Thermal magnetization of the spin-½ Ising antiferromagnet in a tilted field on the diamond lattice with two types of bond at T = 6

The infinite diamond lattice has sites A and B in each cell (x,y,z). With a bare letter meaning cell 0, the bonds of type 1 are the translates of A–B, A–B(−1,0,0) and A–B(0,−1,0); those of type 2 are the translates of A–B(0,0,−1). Each site has Pauli matrices X, Y, Z, and H is the sum of ZᵢZⱼ over bonds of type 1, (1/2) ZᵢZⱼ over bonds of type 2 and −Xᵢ − Zᵢ over sites. Bound ⟨Z₁⟩, where spin 1 is on A, in any equilibrium state at temperature T = 6 that has all of H's symmetries.

Bounds are rounded outwards (lower ones down, upper ones up), unless marked "about". Gaps come from the printed numbers.

In equilibrium no local operator a can lower the free energy, which gives the energy–entropy balance ⟨a†[H,a]⟩/T ≥ ⟨a†a⟩ ln(⟨a†a⟩/⟨aa†⟩). The right side is convex, and so at least its tangent (1 + t)⟨a†a⟩ − c⟨aa†⟩ whenever c ≥ eᵗ.

Number the nearby sites 2 = B, 3 = B(−1,0,0), 4 = B(0,−1,0), 5 = B(0,0,−1), 6 = A(1,0,0), 7 = A(0,1,0), 8 = A(0,0,1). Then [H, X₁] = 2iY₁Z₂ + 2iY₁Z₃ + 2iY₁Z₄ + iY₁Z₅ − 2iY₁ and [H, Z₁] = 2iY₁, and so on. Symmetry, with complex conjugation, reduces the averages needed below to m₁ = ⟨Z₁⟩, m₂ = ⟨Z₁Z₂⟩, m₃ = ⟨X₁⟩, m₄ = ⟨X₁Z₂⟩, m₅ = ⟨Z₁Z₅⟩, m₆ = ⟨Z₁Z₂Z₃⟩, m₇ = ⟨Z₁Z₂Z₅⟩, m₈ = ⟨Z₂Z₃⟩, m₉ = ⟨Z₂Z₅⟩ and m₁₀ = ⟨X₁Z₅⟩. Each inequality is scaled to whole numbers.

For a lower bound:
a = X₁X₂ + iX₁Y₂ + iY₁X₂ − Y₁Y₂ has ⟨a†a⟩ = 4 − 8m₁ + 4m₂, ⟨aa†⟩ = 4 + 8m₁ + 4m₂ and ⟨a†[H,a]⟩ = −16 + 72m₁ − 48m₂ + 8m₃ − 8m₄ − 8m₅ + 32m₆ + 8m₇ − 32m₈ − 8m₉, and with t = 0, c = 1 gives −2 + 21m₁ − 6m₂ + m₃ − m₄ − m₅ + 4m₆ + m₇ − 4m₈ − m₉ ≥ 0.
a = X₂ + iY₂ + Z₂ has ⟨a†a⟩ = 3 − 2m₁ + 2m₃, ⟨aa†⟩ = 3 + 2m₁ − 2m₃ and ⟨a†[H,a]⟩ = 16m₁ − 12m₂ + 2m₃ + 6m₄ − 2m₅ + m₁₀, and with t = 1/4, c = 9/7 gives 9 + 650m₁ − 168m₂ − 398m₃ + 84m₄ − 28m₅ + 14m₁₀ ≥ 0.
a = X₂ + iY₂ + Z₁X₂ + iZ₁Y₂ has ⟨a†a⟩ = 4 − 4m₂, ⟨aa†⟩ = 4 + 8m₁ + 4m₂ and ⟨a†[H,a]⟩ = 20m₁ − 16m₂ + 8m₃ − 4m₅ − 16m₆ − 4m₇ + 16m₈ + 4m₉, and with t = 1/4, c = 9/7 gives 3 + 286m₁ + 157m₂ + 28m₃ − 14m₅ − 56m₆ − 14m₇ + 56m₈ + 14m₉ ≥ 0.
a = X₂ + iY₂ − Z₁X₂ − iZ₁Y₂ has ⟨a†a⟩ = 4 − 8m₁ + 4m₂, ⟨aa†⟩ = 4 − 4m₂ and ⟨a†[H,a]⟩ = −16 + 52m₁ − 32m₂ + 8m₃ − 8m₄ − 4m₅ + 16m₆ + 4m₇ − 16m₈ − 4m₉, and with t = −1/4, c = 11/14 gives −53 + 308m₁ − 241m₂ + 28m₃ − 28m₄ − 14m₅ + 56m₆ + 14m₇ − 56m₈ − 14m₉ ≥ 0.
Added with weights 83, 1, 9, 3, these make −289 + 5891m₁ + 24m₂ + 21m₃ − 83m₄ − 279m₅ − 4m₆ − m₇ + 4m₈ + m₉ + 14m₁₀ ≥ 0. As no m exceeds 1 in size, m₁ ≥ −142/5891, about −0.024.

For an upper bound:
a = X₂ − iY₂ + Z₁X₂ − iZ₁Y₂ has ⟨a†a⟩ = 4 + 8m₁ + 4m₂, ⟨aa†⟩ = 4 − 4m₂ and ⟨a†[H,a]⟩ = −20m₁ − 16m₂ + 8m₃ + 8m₄ − 4m₅ − 16m₆ − 4m₇ − 16m₈ − 4m₉, and with t = 1/8, c = 17/15 gives 1 − 370m₁ − 351m₂ + 40m₃ + 40m₄ − 20m₅ − 80m₆ − 20m₇ − 80m₈ − 20m₉ ≥ 0.
a = X₂ − iY₂ − Z₂ has ⟨a†a⟩ = 3 + 2m₁ + 2m₃, ⟨aa†⟩ = 3 − 2m₁ − 2m₃ and ⟨a†[H,a]⟩ = 8 − 8m₁ − 12m₂ + 6m₃ − 6m₄ − 2m₅ − m₁₀, and with t = 1/2, c = 5/3 gives 11 − 46m₁ − 12m₂ − 32m₃ − 6m₄ − 2m₅ − m₁₀ ≥ 0.
a = X₂ − iY₂ − Z₁X₂ + iZ₁Y₂ has ⟨a†a⟩ = 4 − 4m₂, ⟨aa†⟩ = 4 − 8m₁ + 4m₂ and ⟨a†[H,a]⟩ = 16 − 20m₁ − 32m₂ + 8m₃ − 4m₅ + 16m₆ + 4m₇ + 16m₈ + 4m₉, and with t = 1/2, c = 5/3 gives 5 − 25m₁ + 11m₂ + 2m₃ − m₅ + 4m₆ + m₇ + 4m₈ + m₉ ≥ 0.
a = X₁X₂ − iX₁Y₂ − iY₁X₂ − Y₁Y₂ has ⟨a†a⟩ = 4 + 8m₁ + 4m₂, ⟨aa†⟩ = 4 − 8m₁ + 4m₂ and ⟨a†[H,a]⟩ = 16 − 8m₁ − 16m₂ + 8m₃ + 8m₄ − 8m₅ − 32m₆ − 8m₇ − 32m₈ − 8m₉, and with t = 1, c = 11/4 gives 17 − 118m₁ + m₂ + 4m₃ + 4m₄ − 4m₅ − 16m₆ − 4m₇ − 16m₈ − 4m₉ ≥ 0.
Added with weights 1, 4, 35, 4, these make 288 − 1901m₁ − 10m₂ − 2m₃ + 32m₄ − 79m₅ − 4m₆ − m₇ − 4m₈ − m₉ − 4m₁₀ ≥ 0. As no m exceeds 1 in size, m₁ ≤ 425/1901, about 0.224.

Imposing this for every a on k connected sites, at 12 equally spaced t up to ±0.6875, with stationarity and positive density matrices on k + 1 sites, is a semidefinite program. Gaps are relative to the last interval's midpoint, 0.0985.
k | shapes of k sites | unknown averages | m₁ ≥ | m₁ ≤ | gap | time
1 | 1 | 10 | −0.133 | 0.259 | 398% | 0.07 s
2 | 2 | 43 | 0.057 | 0.134 | 78% | 0.3 s
3 | 2 | 391 | 0.070 | 0.127 | 58% | 9 s

At k = 3, the range is [−0.975, 0.892] without the balance inequalities, [0.050, 0.191] with only the negative t, [0.060, 0.128] with only the positive t, and [0.070, 0.129] with four t up to ±0.5625. Leaving out stationarity gives [0.064, 0.134]. At other temperatures, with the t spaced to suit, it is [0.033, 0.039] at T = 24, [0.054, 0.072] at T = 12, [0.050, 0.193] at T = 3 and [0.005, 0.241] at T = 3/2.